Squares of differential operators for a quartic dispersion

(a) On the line, with p = −i d/dx, let H = p⁴ + px²p + (1/2)x⁴ + x². Enclose E₀, the infimum of ⟨H⟩.
(b) As in (a), with H = p⁴ + px²p + (1/2)x⁴ + 4x².
(c) As in (a), with H = p⁴ + px²p + (1/2)x⁴ + 6x².

Bounds are rounded outwards (lower ones down, upper ones up). Gaps and percentages come from the rounded numbers as printed.

(a) H is real, so take ψ real. Products are reduced by parts: ∫fψψ′ = −½∫f′ψ², ∫fψ′ψ″ = −½∫f′ψ′² and ∫fψψ″ = ∫(½f″ψ² − fψ′²).

The squares
  ‖ψ″ − (1/2)x²ψ + (13/16)ψ‖² = ⟨p⁴ + px²p − (13/8)p² + (1/4)x⁴ − (13/16)x² − 87/256⟩
  (1/4)‖x²ψ − (3/8)ψ‖² = ⟨(1/4)x⁴ − (3/16)x² + 9/256⟩
  (13/8)‖ψ′ + (14/13)xψ‖² = ⟨(13/8)p² + (49/26)x² − 7/4⟩
  (3/26)‖xψ‖² = ⟨(3/26)x²⟩
add up to ⟨H − 263/128⟩, so E₀ ≥ 263/128 > 2.054.

Mixing xψ′ into the squares does better:
  ‖ψ″ + (11/16)x²ψ + (3/2)xψ′ + (15/16)ψ‖² = ⟨p⁴ + (7/8)px²p − (27/8)p² + (121/256)x⁴ − (231/128)x² + 217/256⟩
  (7/256)‖x²ψ + (8/7)xψ′ − (5/7)ψ‖² = ⟨(1/28)px²p + (7/256)x⁴ − (17/128)x² + 65/1792⟩
  (5/56)‖xψ′ + (3/5)ψ‖² = ⟨(5/56)px²p − 3/140⟩
  (27/8)‖ψ′ + (25/27)xψ‖² = ⟨(27/8)p² + (625/216)x² − 25/8⟩
  (19/432)‖xψ‖² = ⟨(19/432)x²⟩
These add up to ⟨H − 181/80⟩, so E₀ ≥ 181/80 > 2.262.

The state e^(−x²/2) has ⟨p⁴⟩ = 3/4, ⟨px²p⟩ = 3/4, ⟨x⁴⟩ = 3/4 and ⟨x²⟩ = 1/2, so E₀ ≤ 3/4 + 3/4 + 3/8 + 1/2 = 19/8 = 2.375.

So 2.262 ≤ E₀ ≤ 2.375, a gap of 6.1% of the height above the least value of H's Weyl symbol (1.86). Numerically (uncertified) E₀ ≈ 2.3632. On the same scale the lower bounds 2.054 and 2.262 miss it by 17% and 5.4%, and the upper by 0.63%.

(b) The squares
  ‖ψ″ − (1/2)x²ψ + ψ‖² = ⟨p⁴ + px²p − 2p² + (1/4)x⁴ − x²⟩
  (1/4)‖x²ψ − (2/5)ψ‖² = ⟨(1/4)x⁴ − (1/5)x² + 1/25⟩
  2‖ψ′ + (8/5)xψ‖² = ⟨2p² + (128/25)x² − 16/5⟩
  (2/25)‖xψ‖² = ⟨(2/25)x²⟩
add up to ⟨H − 79/25⟩, so E₀ ≥ 79/25 = 3.16.

Mixing xψ′ into the squares does better:
  ‖ψ″ + (2/3)x²ψ + (3/2)xψ′ + (7/6)ψ‖² = ⟨p⁴ + (11/12)px²p − (23/6)p² + (4/9)x⁴ − (13/9)x² + 17/18⟩
  (1/18)‖x²ψ + ψ‖² = ⟨(1/18)x⁴ + (1/9)x² + 1/18⟩
  (1/12)‖xψ′ + ψ‖² = ⟨(1/12)px²p⟩
  (23/6)‖ψ′ + (27/23)xψ‖² = ⟨(23/6)p² + (243/46)x² − 9/2⟩
  (7/138)‖xψ‖² = ⟨(7/138)x²⟩
These add up to ⟨H − 7/2⟩, so E₀ ≥ 7/2 = 3.5.

The state e^(−5x²/8) has ⟨p⁴⟩ = 75/64, ⟨px²p⟩ = 3/4, ⟨x⁴⟩ = 12/25 and ⟨x²⟩ = 2/5, so E₀ ≤ 75/64 + 3/4 + 6/25 + 8/5 = 6019/1600 < 3.762.

So 3.500 ≤ E₀ ≤ 3.762, a gap of 8.1% of the height above the least value of H's Weyl symbol (3.24). Numerically (uncertified) E₀ ≈ 3.7437. On the same scale the lower bounds 3.160 and 3.500 miss it by 18% and 7.5%, and the upper by 0.56%.

(c) The squares
  ‖ψ″ − (1/2)x²ψ + (9/8)ψ‖² = ⟨p⁴ + px²p − (9/4)p² + (1/4)x⁴ − (9/8)x² + 17/64⟩
  (1/4)‖x²ψ − (1/4)ψ‖² = ⟨(1/4)x⁴ − (1/8)x² + 1/64⟩
  (9/4)‖ψ′ + (16/9)xψ‖² = ⟨(9/4)p² + (64/9)x² − 4⟩
  (5/36)‖xψ‖² = ⟨(5/36)x²⟩
add up to ⟨H − 119/32⟩, so E₀ ≥ 119/32 > 3.718.

Mixing xψ′ into the squares does better:
  ‖ψ″ + (11/16)x²ψ + (3/2)xψ′ + (5/4)ψ‖² = ⟨p⁴ + (7/8)px²p − 4p² + (121/256)x⁴ − (11/8)x² + 17/16⟩
  (7/256)‖x²ψ + (8/7)xψ′ + (4/7)ψ‖² = ⟨(1/28)px²p + (7/256)x⁴ − (1/16)x² − 1/112⟩
  (5/56)‖xψ′ + (1/2)ψ‖² = ⟨(5/56)px²p − 5/224⟩
  4‖ψ′ + (87/64)xψ‖² = ⟨4p² + (7569/1024)x² − 87/16⟩
  (47/1024)‖xψ‖² = ⟨(47/1024)x²⟩
These add up to ⟨H − 141/32⟩, so E₀ ≥ 141/32 > 4.406.

The state e^(−2x²/3) has ⟨p⁴⟩ = 4/3, ⟨px²p⟩ = 3/4, ⟨x⁴⟩ = 27/64 and ⟨x²⟩ = 3/8, so E₀ ≤ 4/3 + 3/4 + 27/128 + 9/4 = 1745/384 < 4.545.

So 4.406 ≤ E₀ ≤ 4.545, a gap of 3.5% of the height above the least value of H's Weyl symbol (4.02). Numerically (uncertified) E₀ ≈ 4.5234. On the same scale the lower bounds 3.718 and 4.406 miss it by 20% and 2.9%, and the upper by 0.54%.